Temple and Lehmann bounds for a Coulomb, logarithmic and linear potential for strangeonium in the d wave

In the continuum in three dimensions, H = −2∇² + V(r), in GeV and GeV⁻¹, for two quarks of mass 0.5, with V(r) = −0.25/r + 0.4 ln r + 0.1r. Bound the lowest level E with ℓ = 2, using N-term polynomials in r times r³ e^(−0.5r) or in r² times r³ e^(−0.04r²) as reduced radial functions. Errors are relative to the kinetic energy.

Bounds are rounded outwards (lower ones down, upper ones up), and Temple's parameter ρ is rounded down. Errors and the gap come from the printed numbers.

Temple's bound, E ≥ ⟨H⟩ − σ²/(ρ − ⟨H⟩) with σ² = ⟨H²⟩ − ⟨H⟩², follows from (H − E)(H − ρ) ≥ 0. It needs a ρ above ⟨H⟩ and no higher than the rest of this sector's spectrum. Interval arithmetic shows V + 12/r² ≥ 3.2407 + 0.0568130112/sinh²(0.081r) − 2.35290582 sech²(0.081r). That Pöschl–Teller potential, a constant plus 2[α²s(s − 1)/sinh²(αr) − α²b(b + 1) sech²(αr)] with α = 0.081, s = 2.64 and b = 12.9, adds 2[−α²(b − s − 2n)²] to that constant for n nodes. It therefore has its second level at 3.2407 + 2[−(0.081·8.26)²] ≈ 2.3454, so take ρ = 2.34. For reference, node counting gives 1.87561971 < E < 1.87561972, with a kinetic energy near 0.545. The tables give the N-term Ritz upper bound, that state's variance and Temple bound, and Lehmann's lower bound. Brackets give errors from the middle of the node count's interval.

For u = r³ e^(−0.5r), Hu/u = 5.75/r − 0.5 + 0.1r + 0.4 ln r. ⟨1/r⟩ = 1/6 ≈ 0.1666667, ⟨r⟩ = 7 and ⟨ln r⟩ ≈ 1.872784, so ⟨H⟩ ≈ 1.9074471. The square is 33.0625/r² − 5.75/r + 1.4 − 0.1r + 0.01r² + 0.16 ln²(r) + 4.6 ln(r)/r − 0.4 ln r + 0.08r ln r, so ⟨H²⟩ ≈ 1.10208333 − 0.95833333 + 1.40000000 − 0.70000000 + 0.56000000 + 0.58573861 + 1.30802355 − 0.74911373 + 1.12875923 ≈ 3.6771577 and σ² ≈ 0.038803. Temple subtracts 0.038803/0.43255 ≈ 0.08971.
With u normalized and ru added, the matrices of 1, H and H² are S ≈ [[1, 7], [7, 56]], H ≈ [[1.90745, 13.4938], [13.4938, 112.6]] and G ≈ [[3.67716, 26.211], [26.211, 230.064]]. From the unrounded entries, Ritz's equation is λ² − 4.35775λ + 4.67096 ≈ 0. Lehmann's bound, the best Temple bound in the span, is the root below ρ of det(G − ρH − λ(H − ρS)), here λ² − 5.68057λ + 7.06105 ≈ 0.
N | Ritz | its σ² | its Temple bound | Lehmann
1 | 1.9075 (5.8%) | 0.0388 | 1.817 (11%) | 1.817 (11%)
2 | 1.9023 (4.9%) | 0.0480 | 1.792 (15%) | 1.837 (7.1%)
3 | 1.8833 (1.4%) | 0.01065 | 1.859 (3.0%) | 1.8717 (0.72%)
4 | 1.87628 (0.12%) | 0.00227 | 1.8713 (0.79%) | 1.8735 (0.39%)
6 | 1.87584 (0.040%) | 0.000673 | 1.8743 (0.24%) | 1.87524 (0.070%)
8 | 1.8756290 (0.0017%) | 0.0000790 | 1.87545 (0.031%) | 1.875547 (0.013%)
At N = 8 (0.2 s), the Ritz state's innermost 1% of probability carries 79% of σ², and its outermost 1% carries 5%. The node count's ρ = 2.358 would take Lehmann's bound to 1.875586 (0.0062%).

For u = r³ e^(−0.04r²), Hu/u = −0.25/r + 1.12 + 0.1r − 0.0128r² + 0.4 ln r. ⟨1/r⟩ = 16√2/(75√π) ≈ 0.170215373, ⟨r⟩ = 8√2/√π ≈ 6.38307649, ⟨r²⟩ = 175/4 = 43.75 and ⟨ln r⟩ ≈ 1.81444264, so ⟨H⟩ ≈ 1.88153086. The square is 0.0625/r² − 0.56/r + 1.2044 + 0.2304r − 0.018672r² − 0.00256r³ + 0.00016384r⁴ + 0.16 ln²(r) − 0.2 ln(r)/r + 0.896 ln r + 0.08r ln r − 0.01024r² ln r, so ⟨H²⟩ ≈ 0.0020000 − 0.0953206 + 1.2044000 + 1.4706608 − 0.8169000 − 0.8170338 + 0.4032000 + 0.5399666 − 0.0586990 + 1.6257406 + 0.9655926 − 0.8768703 ≈ 3.546737 and σ² ≈ 0.006579. Temple subtracts 0.006579/0.4585 ≈ 0.01435.
Adding r²u gives S ≈ [[1, 43.75], [43.75, 2460.94]], H ≈ [[1.88153, 82.0724], [82.0724, 4891.64]] and G ≈ [[3.54674, 154.174], [154.174, 9860.21]]. From the unrounded entries, Ritz's equation is λ² − 4.280024λ + 4.512730 ≈ 0. Lehmann's is λ² − 4.656298λ + 5.207861 ≈ 0.
N | Ritz | its σ² | its Temple bound | Lehmann
1 | 1.88154 (1.1%) | 0.00658 | 1.8671 (1.6%) | 1.8671 (1.6%)
2 | 1.8814 (1.1%) | 0.00656 | 1.8670 (1.6%) | 1.8672 (1.5%)
3 | 1.87613 (0.094%) | 0.00125 | 1.8734 (0.41%) | 1.8739 (0.32%)
4 | 1.87600 (0.070%) | 0.000981 | 1.8738 (0.33%) | 1.8740 (0.30%)
6 | 1.875687 (0.012%) | 0.000284 | 1.87507 (0.10%) | 1.87511 (0.094%)
8 | 1.875640 (0.0037%) | 0.000117 | 1.87538 (0.044%) | 1.87539 (0.042%)
At N = 8 (1.1 s), the Ritz state's innermost 1% of probability carries 59% of σ², and its outermost 1% carries 7%.

With ρ = 2.34, the tables give at best 1.875547 ≤ E ≤ 1.8756290, a gap of 0.015%.